Rydberg blockade on a ring of 22, at detuning Δ = 1.5

22 atoms are numbered around a ring, and atoms up to three places apart are blockaded. No such pair may be doubly excited. In units of half the Rabi frequency, H = −Σ σˣᵢ − Δk on the allowed configurations, where k counts excited atoms and Δ = 1.5. Bound the lowest energy E₀.

Bounds, including those on Hψ/ψ, ⟨k⟩ and the cliques' levels, are rounded outwards (lower ones down, upper ones up). Widths come from the printed bounds.

Keeping the blockade only inside the cliques {1,2,3,4}, {5,6,7,8}, {9,10}, {11,12,13,14}, {15,16,17,18}, {19,20,21,22} enlarges the space, which can only lower the energy. Each clique is then a superatom whose drive grows as √size, with lowest level −(1.5 + √(2.25 + 4×4))/2 > −2.887 and −(1.5 + √(2.25 + 4×2))/2 > −2.351, so E₀ ≥ −5×2.887 − 2.351 = −16.786.

Off-diagonal elements are ≤ 0, so E₀ ≥ min Hψ/ψ for any ψ > 0 (Barta). The N(k) configurations with k excitations leave at most F(k) atoms free to be excited. Take ψ = 0.68ᵏ. Then Hψ/ψ (last column) is lowest for an excited set that leaves the most free:
k | N | such a set | its free atoms | F | −k/0.68 − 1.5k − 0.68F ≥
0 | 1 | {} | {1…22} | 22 | −14.96
1 | 22 | {1} | {5…19} | 15 | −13.18
2 | 165 | {1,5} | {9…19} | 11 | −13.43
3 | 484 | {1,5,9} | {13…19} | 7 | −13.68
4 | 462 | {1,5,9,13} | {17,18,19} | 3 | −13.93
5 | 66 | {1,5,9,13,17} | {} | 0 | −14.86
So this ψ gives E₀ ≥ −14.96. From above, ψ = 0.65ᵏ weights the rows by N×0.4225ᵏ ≈ 1, 9.30, 29.5, 36.5, 14.7, 0.889. The unrounded weights give ⟨k⟩ ≥ 2.623, so E₀ ≤ −(1.5 + 2/0.65)⟨k⟩ ≤ −12.00.

Now let ψ be any function of k. Barta gives E₀ ≥ −13.8 if every ratio r(k) = ψ(k+1)/ψ(k) has F(k)r(k) ≤ 13.8 − 1.5k − k/r(k−1). Rounding each down:
  r(0) = 13.8/22 → 0.6272
  r(1) = (13.8 − 1.5 − 1/0.6272)/15 → 0.7137
  r(2) = (13.8 − 3 − 2/0.7137)/11 → 0.727
  r(3) = (13.8 − 4.5 − 3/0.727)/7 → 0.739
  r(4) = (13.8 − 6 − 4/0.739)/3 → 0.7957
and finally 13.8 − 7.5 − 5/0.7957 ≈ 0.016 ≥ 0. This is a tridiagonal eigenproblem with squared off-diagonals (k+1)F(k) = 22, 30, 33, 28, 15. Rayleigh's upper bound replaces F(k) by its mean (k+1)N(k+1)/N(k), giving 22, 2²×165/22 ≈ 30.0, 3²×484/165 ≈ 26.4, 4²×462/484 ≈ 15.3, 5²×66/462 ≈ 3.57.

Barta's and Rayleigh's bounds, each optimized separately, with parameters counted after symmetry and widths relative to the 4.7632 that driving provably gains below −7.5:
  ψ(k), from the two tridiagonal eigenvalues (5 parameters): [−13.7977, −12.0694], 36%
  × a factor per free atom (6 parameters): [−12.7963, −12.2146], 12%
  × pair factors at distance 2 in the blockade graph (8 parameters): [−12.4748, −12.2339], 5.1%
  eigenvector (all 1200 configurations): [−12.2633, −12.2632]

Eigenvectors also give E₀ ≥ −11.5624 at Δ = 1.25 and −13.0226 at 1.75. By concavity in Δ, the ground state's ⟨k⟩ lies between 4(12.2632 − 11.5624) = 2.8032 and 4(13.0226 − 12.2632) = 3.0376.